Three-index conditions on a few orbitals: quartet MgAl, (5e, 8o)

The bond length is set to 2.51 Å. H is the Coulomb Hamiltonian of 5 electrons in the 8 natural orbitals of a ⁴A₂ CASSCF/cc-pVDZ solution, with 10 inner orbitals (6 a₁, 2 b₁, 2 b₂) kept full. This finite model is defined by its integrals in double precision, and its lower bounds say nothing about the continuum.

Orbitals (C2v labels; main atomic weights; outer means beyond the valence shells):
1 (a₁): σ; Al 3s 70%, Mg 3s 25%
2 (a₁): mixed σ; Mg 3s 53%, Al 3s 25%
3 (b₁), 4 (b₂): π; Al 3p 80%, Mg 3p 19%
5 (a₁): nonbonding σ; Al 3p 61%, Mg 3s 16%
6 (b₁), 7 (b₂): π*; Mg 3p 69%, Al 3p 19%, non-valence 12%
8 (a₁): outer σ

The determinant Φ with occupations |21110000⟩ and unpaired spins up lies at −441.4365 hartree. E is H's lowest quartet eigenvalue, in millihartree (mEh) from there, and −E will be called the correlation energy. On which orbitals must T1 and T2′ be imposed to mend the DQG lower bound?

Energy bounds are rounded outwards (lower ones down, upper ones up). The gaps and percentages that follow come from the printed numbers.

⟨H⟩ is linear in the one- and two-electron density matrices (the moments), so its minimum under conditions that every state obeys is a lower bound, here certified in interval arithmetic. The minimizing moments are called the optimum. With annihilators a, occupations n = a†a and their total N, ⟨B†B⟩ ≥ 0 for any linear combination B of monomials aa (D), a†a† (Q) or a†a (G). For aaa (T1) or a†aa (T2), the three-electron terms cancel in ⟨B†B + BB†⟩ ≥ 0. T2′ is ⟨B†B + CC†⟩ ≥ 0, where C is of type a†aa and B adds single annihilators to it. With S_z = S = 3/2, the sum rules are ⟨X(N↑ − 4)⟩ = ⟨X(N↓ − 1)⟩ = ⟨XS₊⟩ = 0 for X = 1 or a†a.

Full CI (144 ⁴A₂ functions) gives a state Ψ with the leading weights |21110000⟩ 0.907, |11111000⟩ 0.015, |12010100⟩ 0.012, |12100010⟩ 0.012, |01112000⟩ 0.010, |10210100⟩ 0.0057 and occupations 1.905, 1.000, 0.980, 0.980, 0.055, 0.034, 0.034, 0.011. Ψ proves E ≤ −48.6351 and is numerically exact, so a lower bound's gap to that is its own slack. DQG gives E ≥ −51.61 in 1.2 s, a gap of 2.9749 mEh, or 6.1% of the correlation energy.

Restricted to k orbitals, T1 and T2′ are matrices with one row for each operator, or C(2k,3) + 2k C(2k,2) + 2k rows. The DQG optimum, with (uncertified) occupations 1.892, 1.005, 0.971, 0.971, 0.071, 0.037, 0.037, 0.015, violates them by over 10⁻⁵ on 2 of the 28 pairs, 18 of the 56 triples and 49 of the 70 quadruples of orbitals. An eigenvalue is the least value of a condition's mean square over B with coefficients of norm 1. Each line below adds the conditions on one of the most violated sets to DQG, or on all sets of a size at once, as separate matrices.
orbitals | rows | lowest eigenvalue | E ≥ | DQG gap closed
{4,7} | 32 | −0.0026 | −51.60 | 0.3%
{3,6} | 32 | −0.0026 | −51.60 | 0.3%
{2,4,7} | 116 | −0.0029 | −51.59 | 0.7%
{2,3,6} | 116 | −0.0029 | −51.59 | 0.7%
{4,7,8} | 116 | −0.0027 | −51.59 | 0.7%
{1,2,5,8} | 288 | −0.0043 | −51.39 | 7.4%
{1,4,7,8} | 288 | −0.0042 | −51.56 | 1.7%
{1,3,6,8} | 288 | −0.0042 | −51.56 | 1.7%
{3,4,6,7} | 288 | −0.0042 | −51.31 | 10%
all pairs | 896 | – | −51.57 | 1.3%
all triples | 6496 | – | −51.53 | 2.7%

Now grow the best of those quadruples, 3, 4 [π] and 6, 7 [π*], by adding each time the orbital that exposes the lowest eigenvalue. The DQG optimum violates T2′ on the set. Take B₁ = a†₄↓a₄↑a₃↓ and B₂ = a†₆↑a₇↑a₄↑ (braces are anticommutators).
rounded mean of | Ψ | DQG
{B₁†, B₁} = n₃↓n₄↑(1−n₄↓) + (1−n₃↓)(1−n₄↑)n₄↓ = n₄↓ + n₃↓n₄↑ − n₃↓n₄↓ − n₄↑n₄↓ | 0.0084 | 0.0088
{B₂†, B₂} = n₄↑(1−n₆↑)n₇↑ + (1−n₄↑)n₆↑(1−n₇↑) | 0.0072 | 0.0015
{B₁†, B₂} = −[n₄↑ + (1−n₄↑)]a†₃↓a†₆↑a₇↑a₄↓ = −a†₃↓a†₆↑a₇↑a₄↓ | −0.0058 | −0.0077
In the last column the cross term's size exceeds the Cauchy–Schwarz limit √(0.0088×0.0015) = 0.0036. For B = B₁ + B₂, ⟨B†B + BB†⟩ = 0.0088 + 0.0015 − 2×0.0077 = −0.0051, against 0.0040 in Ψ. With 288 rows on {3,4,6,7} (1.5 s), E ≥ −51.31: 10% of the DQG gap is closed.

Adding orbital 1, 2, 5 or 8 would expose an eigenvalue of −0.00010, −0.00082, −0.00002 or −0.0017, so 8 [outer σ] is next. The previous optimum violates T1 on the enlarged set. Take B₁ = a₈↑a₇↑a₆↑ and B₂ = a₈↑a₄↑a₃↑.
rounded mean of | Ψ | optimum
{B₁†, B₁} = n₆↑n₇↑n₈↑ + (1−n₆↑)(1−n₇↑)(1−n₈↑) = 1 − n₆↑ − n₇↑ − n₈↑ + n₆↑n₇↑ + n₆↑n₈↑ + n₇↑n₈↑ | 0.9355 | 0.9344
{B₂†, B₂} = n₃↑n₄↑n₈↑ + (1−n₃↑)(1−n₄↑)(1−n₈↑) | 0.0088 | 0.0043
{B₁†, B₂} = [n₈↑ + (1−n₈↑)]a†₆↑a†₇↑a₄↑a₃↑ = a†₆↑a†₇↑a₄↑a₃↑ | −0.0657 | −0.0750
In the last column the cross term's size exceeds the Cauchy–Schwarz limit √(0.9344×0.0043) = 0.0634. For B = B₁ + 10B₂, ⟨B†B + BB†⟩ = 0.9344 + 100×0.0043 − 20×0.0750 = −0.1356, against 0.5015 in Ψ.
The previous optimum violates T2′ on the enlarged set. Take B₁ = a†₈↓a₈↑a₆↑, B₂ = a†₃↓a₇↑a₄↑ and B₃ = a†₃↓a₆↑a₃↑, with {B₁†, B₂} = 0.
rounded mean of | Ψ | optimum
{B₁†, B₁} = n₆↑n₈↑(1−n₈↓) + (1−n₆↑)(1−n₈↑)n₈↓ = n₈↓ + n₆↑n₈↑ − n₆↑n₈↓ − n₈↑n₈↓ | 0.00267 | 0.00688
{B₂†, B₂} = (1−n₃↓)n₄↑n₇↑ + n₃↓(1−n₄↑)(1−n₇↑) | 0.00729 | 0.00644
{B₃†, B₃} = n₃↑(1−n₃↓)n₆↑ + (1−n₃↑)n₃↓(1−n₆↑) | 0.00274 | 0.00022
{B₁†, B₃} = −[n₆↑ + (1−n₆↑)]a†₃↓a†₈↑a₈↓a₃↑ = −a†₃↓a†₈↑a₈↓a₃↑ | 0.00077 | 0.00095
{B₂†, B₃} = [(1−n₃↓) + n₃↓]a†₄↑a†₇↑a₆↑a₃↑ = a†₄↑a†₇↑a₆↑a₃↑ | 0.00000 | −0.00098
For B = B₁ − B₂ − 6B₃, the last column gives ⟨B†B + BB†⟩ = 0.00688 + 0.00644 + 36×0.00022 − 12×0.00095 − 12×0.00098 = −0.00192, against 0.09936 in Ψ. With 580 rows on {3,4,6,7,8} (2.0 s), E ≥ −51.29: 11% of the DQG gap is closed.

Adding orbital 1, 2 or 5 would expose an eigenvalue of −0.0026, −0.0019 or −0.0010, so 1 [σ] is next. The previous optimum violates T1 on the enlarged set. Take B₁ = a₈↑a₇↑a₆↑, B₂ = a₆↑a₄↑a₁↑ and B₃ = a₈↑a₄↑a₃↑.
rounded mean of | Ψ | optimum
{B₁†, B₁} = n₆↑n₇↑n₈↑ + (1−n₆↑)(1−n₇↑)(1−n₈↑) = 1 − n₆↑ − n₇↑ − n₈↑ + n₆↑n₇↑ + n₆↑n₈↑ + n₇↑n₈↑ | 0.9355 | 0.9335
{B₂†, B₂} = n₁↑n₄↑n₆↑ + (1−n₁↑)(1−n₄↑)(1−n₆↑) | 0.0250 | 0.0268
{B₃†, B₃} = n₃↑n₄↑n₈↑ + (1−n₃↑)(1−n₄↑)(1−n₈↑) | 0.0088 | 0.0061
{B₁†, B₂} = [n₆↑ + (1−n₆↑)]a†₇↑a†₈↑a₄↑a₁↑ = a†₇↑a†₈↑a₄↑a₁↑ | 0.0008 | 0.0016
{B₁†, B₃} = [n₈↑ + (1−n₈↑)]a†₆↑a†₇↑a₄↑a₃↑ = a†₆↑a†₇↑a₄↑a₃↑ | −0.0657 | −0.0748
{B₂†, B₃} = [n₄↑ + (1−n₄↑)]a†₁↑a†₆↑a₈↑a₃↑ = a†₁↑a†₆↑a₈↑a₃↑ | 0.0036 | 0.0064
For B = B₁ − 2B₂ + 10B₃, the last column gives ⟨B†B + BB†⟩ = 0.9335 + 4×0.0268 + 100×0.0061 − 4×0.0016 − 20×0.0748 − 40×0.0064 = −0.1077, against 0.4543 in Ψ.
The previous optimum violates T2′ on the enlarged set. Take B₁ = a†₁↓a₈↑a₆↑ and B₂ = a†₃↓a₆↑a₃↑.
rounded mean of | Ψ | optimum
{B₁†, B₁} = (1−n₁↓)n₆↑n₈↑ + n₁↓(1−n₆↑)(1−n₈↑) = n₁↓ − n₁↓n₆↑ − n₁↓n₈↑ + n₆↑n₈↑ | 0.9134 | 0.9072
{B₂†, B₂} = n₃↑(1−n₃↓)n₆↑ + (1−n₃↑)n₃↓(1−n₆↑) | 0.0027 | 0.0004
{B₁†, B₂} = [n₆↑ + (1−n₆↑)]a†₃↓a†₈↑a₃↑a₁↓ = a†₃↓a†₈↑a₃↑a₁↓ | −0.0319 | −0.0363
In the last column the cross term's size exceeds the Cauchy–Schwarz limit √(0.9072×0.0004) = 0.0190. For B = B₁ + 17B₂, ⟨B†B + BB†⟩ = 0.9072 + 289×0.0004 − 34×0.0363 = −0.2114, against 0.6091 in Ψ. With 1,024 rows on {1,3,4,6,7,8} (1.7 s), E ≥ −50.98: 21% of the DQG gap is closed.

Adding orbital 2 or 5 would expose an eigenvalue of −0.0028 or −0.0018, so 2 [mixed σ] is next. With 1,652 rows on {1,2,3,4,6,7,8} (3.9 s), E ≥ −50.65: 32% of the DQG gap is closed.

Orbital 5 [nonbonding σ] comes last. The previous optimum violates T1 on the enlarged set. Take B₁ = a₇↑a₅↑a₃↑, B₂ = a₆↑a₅↑a₄↑, B₃ = a₇↑a₆↑a₁↑ and B₄ = a₇↑a₆↑a₂↑.
rounded mean of | Ψ | optimum
{B₁†, B₁} = n₃↑n₅↑n₇↑ + (1−n₃↑)(1−n₅↑)(1−n₇↑) = 1 − n₃↑ − n₅↑ − n₇↑ + n₃↑n₅↑ + n₃↑n₇↑ + n₅↑n₇↑ | 0.02057 | 0.02585
{B₂†, B₂} = n₄↑n₅↑n₆↑ + (1−n₄↑)(1−n₅↑)(1−n₆↑) | 0.02057 | 0.02585
{B₃†, B₃} = n₁↑n₆↑n₇↑ + (1−n₁↑)(1−n₆↑)(1−n₇↑) | 0.02078 | 0.01835
{B₄†, B₄} = n₂↑n₆↑n₇↑ + (1−n₂↑)(1−n₆↑)(1−n₇↑) | 0.01844 | 0.01417
{B₁†, B₂} = [n₅↑ + (1−n₅↑)]a†₃↑a†₇↑a₆↑a₄↑ = a†₃↑a†₇↑a₆↑a₄↑ | −0.01921 | −0.02252
{B₁†, B₃} = [n₇↑ + (1−n₇↑)]a†₃↑a†₅↑a₆↑a₁↑ = a†₃↑a†₅↑a₆↑a₁↑ | −0.00839 | −0.00936
{B₁†, B₄} = [n₇↑ + (1−n₇↑)]a†₃↑a†₅↑a₆↑a₂↑ = a†₃↑a†₅↑a₆↑a₂↑ | −0.01532 | −0.01779
{B₂†, B₃} = −[n₆↑ + (1−n₆↑)]a†₄↑a†₅↑a₇↑a₁↑ = −a†₄↑a†₅↑a₇↑a₁↑ | 0.00839 | 0.00936
{B₂†, B₄} = −[n₆↑ + (1−n₆↑)]a†₄↑a†₅↑a₇↑a₂↑ = −a†₄↑a†₅↑a₇↑a₂↑ | 0.01532 | 0.01779
{B₃†, B₄} = [n₆↑n₇↑ − (1−n₆↑)(1−n₇↑)]a†₁↑a₂↑ = −(1 − n₆↑ − n₇↑)a†₁↑a₂↑ | 0.00190 | 0.00130
For B = 2B₁ − 2B₂ + 2B₃ + 5B₄, the last column gives ⟨B†B + BB†⟩ = 4×0.02585 + 4×0.02585 + 4×0.01835 + 25×0.01417 + 8×0.02252 − 8×0.00936 − 20×0.01779 − 8×0.00936 − 20×0.01779 + 20×0.00130 = −0.02075, against 0.15332 in Ψ.
The previous optimum violates T2′ on the enlarged set. Take B₁ = a†₅↓a₂↑a₁↑, B₂ = a†₁↓a₈↑a₂↑ and B₃ = a†₁↓a₅↑a₂↑.
rounded mean of | Ψ | optimum
{B₁†, B₁} = n₁↑n₂↑(1−n₅↓) + (1−n₁↑)(1−n₂↑)n₅↓ = n₅↓ + n₁↑n₂↑ − n₁↑n₅↓ − n₂↑n₅↓ | 0.9397 | 0.9420
{B₂†, B₂} = (1−n₁↓)n₂↑n₈↑ + n₁↓(1−n₂↑)(1−n₈↑) | 0.0125 | 0.0116
{B₃†, B₃} = (1−n₁↓)n₂↑n₅↑ + n₁↓(1−n₂↑)(1−n₅↑) | 0.0147 | 0.0115
{B₁†, B₂} = −[n₂↑ + (1−n₂↑)]a†₁↑a†₁↓a₈↑a₅↓ = −a†₁↑a†₁↓a₈↑a₅↓ | 0.0079 | 0.0080
{B₁†, B₃} = [n₂↑ + (1−n₂↑)]a†₁↑a†₁↓a₅↓a₅↑ = a†₁↑a†₁↓a₅↓a₅↑ | −0.0972 | −0.0988
{B₂†, B₃} = [(1−n₁↓)n₂↑ − n₁↓(1−n₂↑)]a†₈↑a₅↑ = −(n₁↓ − n₂↑)a†₈↑a₅↑ | −0.0046 | −0.0063
For B = B₁ + 4B₂ + 9B₃, the last column gives ⟨B†B + BB†⟩ = 0.9420 + 16×0.0116 + 81×0.0115 + 8×0.0080 − 18×0.0988 − 72×0.0063 = −0.1089, against 0.3128 in Ψ. With 2,496 rows on {1,2,3,4,5,6,7,8} (11 s), E ≥ −48.6911: 98% of the DQG gap is closed, and 0.0560 mEh (0.12% of the correlation energy) is left.